An angle-dependent inverse-square term in two dimensions

(a) In polar coordinates in two dimensions, let K = −∇² + r² + V(θ)/r² with V = 1 + cos 2θ (ħ²/2m = 1). Decide whether K is bounded below, and if so enclose its lowest energy E₀.
(b) As in (a), with V = 1 + 2 cos 2θ.
(c) As in (a), with V = 6 + 9 cos 2θ.

Bounds are rounded outwards (lower ones down, upper ones up). Gaps and percentages come from the rounded numbers as printed.

(a) Let Λ be the lowest level of the angular operator H = −d²/dθ² + V. The radial problem has Λ/r², so by Hardy's inequality K is bounded below if Λ > 0, and not if Λ < 0. The ground state of H has no node, so work among states even in θ. With c = cos θ ∈ [−1, 1], V = 2c².

For real W(θ), integrating ‖ψ′ + Wψ‖² by parts gives H = A†A + U, with A = d/dθ + W and U = V + W′ − W². As A†A ≥ 0, Λ ≥ inf U, and a number lies under U if the difference can be written with no negative term. With W = ac sin θ, U = a²c⁴ + (−a² + 2a + 2)c² − a, and inf U is largest near a = −0.862. For W = −(4c/5) sin θ,
  W′ = 4/5 − 8c²/5 and W² = 16c²/25 − 16c⁴/25
  U = 16c⁴/25 − 6c²/25 + 4/5
  U − 31/40 = 16c⁴/25 − 6c²/25 + 1/40 = (16/25)(c² − 3/16)² + 1/400 ≥ 0
so Λ ≥ 31/40 = 0.775.

Take ψ = 1 − 2c²/5, so that ψ′ = (4c/5) sin θ. Averaging over the normalized measure, ⟨cⁿ⁺²⟩/⟨cⁿ⟩ = (n + 1)/(n + 2) and odd moments vanish, so ⟨c²⟩ = 1/2, ⟨c⁴⟩ = 3/8 and ⟨c⁶⟩ = 5/16. Then
  norm = ⟨4c⁴/25 − 4c²/5 + 1⟩ = 3/50 − 2/5 + 1 = 33/50
  kinetic = ⟨−16c⁴/25 + 16c²/25⟩ = −6/25 + 8/25 = 2/25
  potential = ⟨8c⁶/25 − 8c⁴/5 + 2c²⟩ = 1/10 − 3/5 + 1 = 1/2
and Λ ≤ (2/25 + 1/2)/(33/50) = 29/33 < 0.8788.

So K is bounded below. Its Friedrichs extension has E₀ = 2(1 + √Λ), which increases with Λ: E₀ ≥ 2(1 + √(31/40)) = 2 + √310/10 > 3.7606 and E₀ ≤ 2(1 + √(29/33)) = 2 + 2√957/33 < 3.8749.

So 3.7606 ≤ E₀ ≤ 3.8749, a gap of 3.0% of E₀ itself. Numerically (uncertified) E₀ ≈ 3.87428. On the same scale the lower bound misses it by 2.9%, and the upper by 0.016%.

(b) With c = cos θ ∈ [−1, 1], V = 4c² − 1.

With W = (bc³ + ac) sin θ, U = b²c⁸ + (2ab − b²)c⁶ + (a² − 2ab + 4b)c⁴ + (−a² + 2a − 3b + 4)c² − a − 1, and inf U is largest near a = −1.49 and b = −0.563. For W = (−c³/2 − 3c/2) sin θ,
  W′ = −2c⁴ − 3c²/2 + 3/2 and W² = −c⁸/4 − 5c⁶/4 − 3c⁴/4 + 9c²/4
  U = c⁸/4 + 5c⁶/4 − 5c⁴/4 + c²/4 + 1/2
  U − 19/40 = c⁸/4 + 5c⁶/4 − 5c⁴/4 + c²/4 + 1/40 = (c² − 1/2)²(c⁴/4 + 3c²/2 + 1/12) + (5/48)(c² − 1/5)² ≥ 0
so Λ ≥ 19/40 = 0.475.

Take ψ = 1 − 3c²/5, so that ψ′ = (6c/5) sin θ. Averaging over the normalized measure, ⟨cⁿ⁺²⟩/⟨cⁿ⟩ = (n + 1)/(n + 2) and odd moments vanish, so ⟨c²⟩ = 1/2, ⟨c⁴⟩ = 3/8 and ⟨c⁶⟩ = 5/16. Then
  norm = ⟨9c⁴/25 − 6c²/5 + 1⟩ = 27/200 − 3/5 + 1 = 107/200
  kinetic = ⟨−36c⁴/25 + 36c²/25⟩ = −27/50 + 18/25 = 9/50
  potential = ⟨36c⁶/25 − 129c⁴/25 + 26c²/5 − 1⟩ = 9/20 − 387/200 + 13/5 − 1 = 23/200
and Λ ≤ (9/50 + 23/200)/(107/200) = 59/107 < 0.552.

So K is bounded below. Its Friedrichs extension has E₀ = 2(1 + √Λ), which increases with Λ: E₀ ≥ 2(1 + √(19/40)) = 2 + √190/10 > 3.378 and E₀ ≤ 2(1 + √(59/107)) = 2 + 2√6313/107 < 3.486.

So 3.378 ≤ E₀ ≤ 3.486, a gap of 3.1% of E₀ itself. Numerically (uncertified) E₀ ≈ 3.4763. On the same scale the lower bound misses it by 2.8%, and the upper by 0.28%.

(c) With c = cos θ ∈ [−1, 1], V = 18c² − 3.

With W = (bc³ + ac) sin θ, U = b²c⁸ + (2ab − b²)c⁶ + (a² − 2ab + 4b)c⁴ + (−a² + 2a − 3b + 18)c² − a − 3, and inf U is largest near a = −3.86 and b = −1.90. For W = (−2c³ − 23c/6) sin θ,
  W′ = −8c⁴ − 5c²/3 + 23/6 and W² = −4c⁸ − 34c⁶/3 + 23c⁴/36 + 529c²/36
  U = 4c⁸ + 34c⁶/3 − 311c⁴/36 + 59c²/36 + 5/6
  U − 5/6 = 4c⁸ + 34c⁶/3 − 311c⁴/36 + 59c²/36 = c²(c² − 1/3)²(4c² + 14) + c⁴/4 + c²/12 ≥ 0
so Λ ≥ 5/6 > 0.833.

Take ψ = 1 − 7c²/4 + 4c⁴/5, so that ψ′ = (7c/2 − 16c³/5) sin θ. Averaging over the normalized measure, ⟨cⁿ⁺²⟩/⟨cⁿ⟩ = (n + 1)/(n + 2) and odd moments vanish, so ⟨c²⟩ = 1/2, ⟨c⁴⟩ = 3/8, ⟨c⁶⟩ = 5/16, ⟨c⁸⟩ = 35/128 and ⟨c¹⁰⟩ = 63/256. Then
  norm = ⟨16c⁸/25 − 14c⁶/5 + 373c⁴/80 − 7c²/2 + 1⟩ = 7/40 − 7/8 + 1119/640 − 7/4 + 1 = 191/640
  kinetic = ⟨−256c⁸/25 + 816c⁶/25 − 693c⁴/20 + 49c²/4⟩ = −14/5 + 51/5 − 2079/160 + 49/8 = 17/32
  potential = ⟨288c¹⁰/25 − 1308c⁸/25 + 3693c⁶/40 − 6159c⁴/80 + 57c²/2 − 3⟩ = 567/200 − 2289/160 + 3693/128 − 18477/640 + 57/4 − 3 = −6/25
and Λ ≤ (17/32 − 6/25)/(191/640) = 932/955 < 0.976.

So K is bounded below. Its Friedrichs extension has E₀ = 2(1 + √Λ), which increases with Λ: E₀ ≥ 2(1 + √(5/6)) = 2 + √30/3 > 3.825 and E₀ ≤ 2(1 + √(932/955)) = 2 + 4√222515/955 < 3.976.

So 3.825 ≤ E₀ ≤ 3.976, a gap of 3.8% of E₀ itself. Numerically (uncertified) E₀ ≈ 3.9667. On the same scale the lower bound misses it by 3.6%, and the upper by 0.23%.